Weighted clusters for the SU(3) Heisenberg model on the pendant-spin star lattice, J = (1, 1, 1)

SU(3) spins, each with three colours, sit on the infinite star lattice with one extra site hanging from every site. Its 2D cell has twelve sites (A1 to A6, B1 to B6), and A6(0,−1) is A6 shifted by (0,−1) cells. Each cell's 15 bonds form three symmetry classes:
class 1, J₁ = 1: A1–A2, A1–A4, A2–A4, A3–A5, A3–A6, A5–A6 (making triangles)
class 2, J₂ = 1: A1–A6(0,−1), A2–A3, A4–A5(−1,0) (making dimers)
class 3, J₃ = 1: A1–B3, A2–B1, A3–B2, A4–B4, A5–B5, A6–B6 (to the pendant sites, making dimers)
H = Σ J Pᵢⱼ counts each bond once. Pᵢⱼ swaps two sites' colours. Bound the ground-state energy per site, e.

Bounds are rounded outwards (lower ones down, upper ones up). Unless stated otherwise, gaps and percentages come from the printed numbers.

Let p₁, p₂, p₃ be the means of ⟨P⟩ over each class. Then e = 0.5 p₁ + 0.25 p₂ + 0.5 p₃. The contents of Young diagrams with at most three rows show p₃ ≥ −1 on a bond and 2p₁ + p₂ + p₃ ≥ −2 on a four-arm star (A1, A2, A4, B3, A6(0,−1)). Multiplying by 0.25 and 0.25 and summing gives e ≥ −0.7500.

Any state bounds e from above. These repeat a unit along the given cell vectors, perhaps with commuting or disjoint gates on top, so that interval arithmetic can evaluate them on the infinite lattice.
optimized unit | repeated by | e ≤
twelve unentangled spins | (1,0) (0,1) | 10⁻⁶
four 6-site clusters | (1,0) (1,−2) | −0.4834
four 6-site clusters joined by six 3-site gates | (1,0) (1,−2) | −0.5182

For Anderson's cluster bound, spread one cell's total couplings, 6 for p₁, 3 for p₂ and 6 for p₃, over the matching terms in a cluster, to make an operator W. Averaged over its symmetry copies, ⟨W⟩ = 12e in the ground state, so e ≥ λ/12 for its lowest eigenvalue λ. The weights can be tuned, and other terms added with weights that cancel over equivalent places, since neither changes that average. These are five of 36 clusters tried with tuned weights, each the best trade-off of bound and simplicity in its size range, except IV, picked as a weaker contrast:
I, A1 with its four neighbours and one further site: A1, A6(0,−1), B3, B6(0,−1), A2, A4
II, A1 with its four neighbours and three further sites: A1, A6(0,−1), B3, B6(0,−1), A2, A4, B1, B4
III, a class-2 bond with its six neighbours and one further site: A1, A6(0,−1), B3, A4, A2, A3(0,−1), A5(0,−1), B6(0,−1), B1
IV, a class-1 triangle with three of its six neighbours and three further sites: A1, A2, A4, A3, A5(−1,0), A6(0,−1), B2, B5(−1,0), B6(0,−1)
V, a class-2 bond with its six neighbours and three further sites: A1, A6(0,−1), B3, A4, A2, A3(0,−1), A5(0,−1), B6(0,−1), B1, B4, B2(0,−1)

The table has certified lower bounds on e, with the number of free weights in brackets. The gap is from a row's best bound to the best trial state's energy, relative to 0.9349, that state's depth below the infinite-temperature energy 5/12.
cluster | sites | bonds by class | equal weights | tuned weights | added pair terms | added three-site terms | gap | seconds
I | 6 | 3+1+2 | −0.7873 | −0.6769 (2) | −0.6605 (3) | −0.6598 (5) | 15% | 0.2
II | 8 | 3+1+4 | −0.7055 | −0.6476 (3) | −0.6228 (7) | −0.6086 (15) | 9.7% | 0.8
III | 9 | 6+1+3 | −0.7361 | −0.6298 (7) | −0.6163 (21) | −0.6070 (64) | 9.5% | 3
IV | 9 | 3+3+3 | −0.9549 | none free | none free | none free | 47% | <0.1
V | 11 | 6+1+5 | −0.7092 | −0.6119 (9) | −0.6006 (38) | not run | 8.8% | 13
On V, tuned weights close 51% of the gap from −0.7092 and added pair terms 5.9%. The 8 sites of II beat the 9 of IV by 0.3463.

Number the sites of V from 1 to 11. Each row's terms share its weight evenly.
for | terms | equal weight | mean in a ground state of that W | tuned weight
p₁ | 1–4 | 1 | 0.082 | 1.49
p₁ | 1–5 | 1 | 0.082 | 1.5
p₁ | 2–6 | 1 | 0.115 | 1.29
p₁ | 2–7 | 1 | −0.059 | 0.86
p₁ | 4–5 | 1 | −0.648 | 0.62
p₁ | 6–7 | 1 | −0.987 | 0.24
p₂ | 1–2 | 3 | −0.828 | 3
p₃ | 1–3 | 1.2 | −0.657 | 2.32
p₃ | 2–8 | 1.2 | −0.610 | 1.86
p₃ | 4–10 | 1.2 | −0.830 | 0.71
p₃ | 5–9 | 1.2 | −0.830 | 0.72
p₃ | 6–11 | 1.2 | −0.915 | 0.39
Equal weights let p₁ be −0.987 on 6–7 but 0.115 on the equivalent 2–6. Tuning gives these two terms the weights 0.24 and 1.3, and both means become −0.288 in a mixture of the tuned W's lowest states. For the Young diagrams [4,4,3], [5,3,3], [5,4,2], [6,3,2], [6,4,1], W's lowest levels are −7.3458, −7.3404, −7.3113, −7.3089, −6.6753, and no other sector goes below the least of them. With these rounded weights, interval Cholesky factorization proves W ≥ −7.3458, so e ≥ −0.6122. The table's −0.6119 comes from a separate certificate, with the weights tuned to seven decimals.

That optimum still tells apart operators that the lattice makes equivalent. Added terms equalize the sets (a), (b) and (c) in turn, each the best of up to four tried, using 13 of the 29 further free weights.
set | added terms | mean just before its turn | weight
(a) | P on 1–9 | 0.422 | 0.202
(a) | P on 1–10 | 0.422 | 0.202
(a) | P on 2–11 | 0.537 | 0.124
(a) | P on 3–4 | 0.279 | −0.279
(a) | P on 3–5 | 0.279 | −0.279
(a) | P on 4–9 | 0.416 | 0.188
(a) | P on 5–10 | 0.416 | 0.188
(a) | P on 6–8 | 0.262 | −0.212
(a) | P on 7–8 | 0.031 | −0.216
(a) | P on 7–11 | 0.042 | 0.082
(b) | P on 1–8 | 0.166 | 0.145
(b) | P on 2–3 | 0.120 | −0.145
(c) | P on 3–9 | 0.248 | −0.005
(c) | P on 3–10 | 0.248 | −0.006
(c) | P on 8–11 | 0.217 | −0.034
(c) | P on 9–10 | 0.361 | 0.045
The twelve earlier weights are now 1.669, 1.668, 1.142, 1.032, 0.403, 0.086, 3, 2.826, 1.986, 0.484, 0.483, 0.221. With this rounding, W ≥ −7.2097, so e ≥ −0.6009, a gain of 0.0113. With unrounded weights, the three steps bring 95.1%, 2.5% and 2.4% of the gain. The table's −0.6006 comes from a separate certificate, with all 38 free weights tuned to seven decimals.

The best lower bound is the table's entry for V with added pair terms, whose certificate isn't printed. So −0.6006 ≤ e ≤ −0.5182, which is 0.5182 to 0.6006 below the unentangled state's 0.
uncertified mean | optimum of cluster V | best trial state | difference × coefficient in e
p₁ | −0.3184 | −0.2784 | 0.0200
p₂ | −0.4377 | −0.0873 | 0.0876
p₃ | −0.6640 | −0.7145 | −0.0253
The last column adds up to 0.0823, which differs from cluster V's gap of 0.0824 owing to rounding.

Retuning cluster III, without added terms, at other values of J₂ gives these bounds, beside its uncertified means:
J₂ | e ≥ | p₁ | p₂ | p₃
0.25 | −0.5899 | −0.47 | −0.01 | −0.70
0.5 | −0.5956 | −0.43 | −0.16 | −0.72
0.75 | −0.6094 | −0.39 | −0.28 | −0.72
1.25 | −0.6563 | −0.30 | −0.47 | −0.72
1.5 | −0.6882 | −0.26 | −0.55 | −0.71
2 | −0.7649 | −0.17 | −0.67 | −0.69
Used as a trial state at another J₂, the original ground state has energy e + (0.25 p₂)(J₂ − 1), which can't be below that row's bound. Since e ≤ −0.5182, J₂ = 2 gives p₂ ≥ (−0.7649 + 0.5182)/0.25 ≥ −0.987 and J₂ = 0.25 gives p₂ ≤ (−0.5899 + 0.5182)/(−0.1875) ≤ 0.383.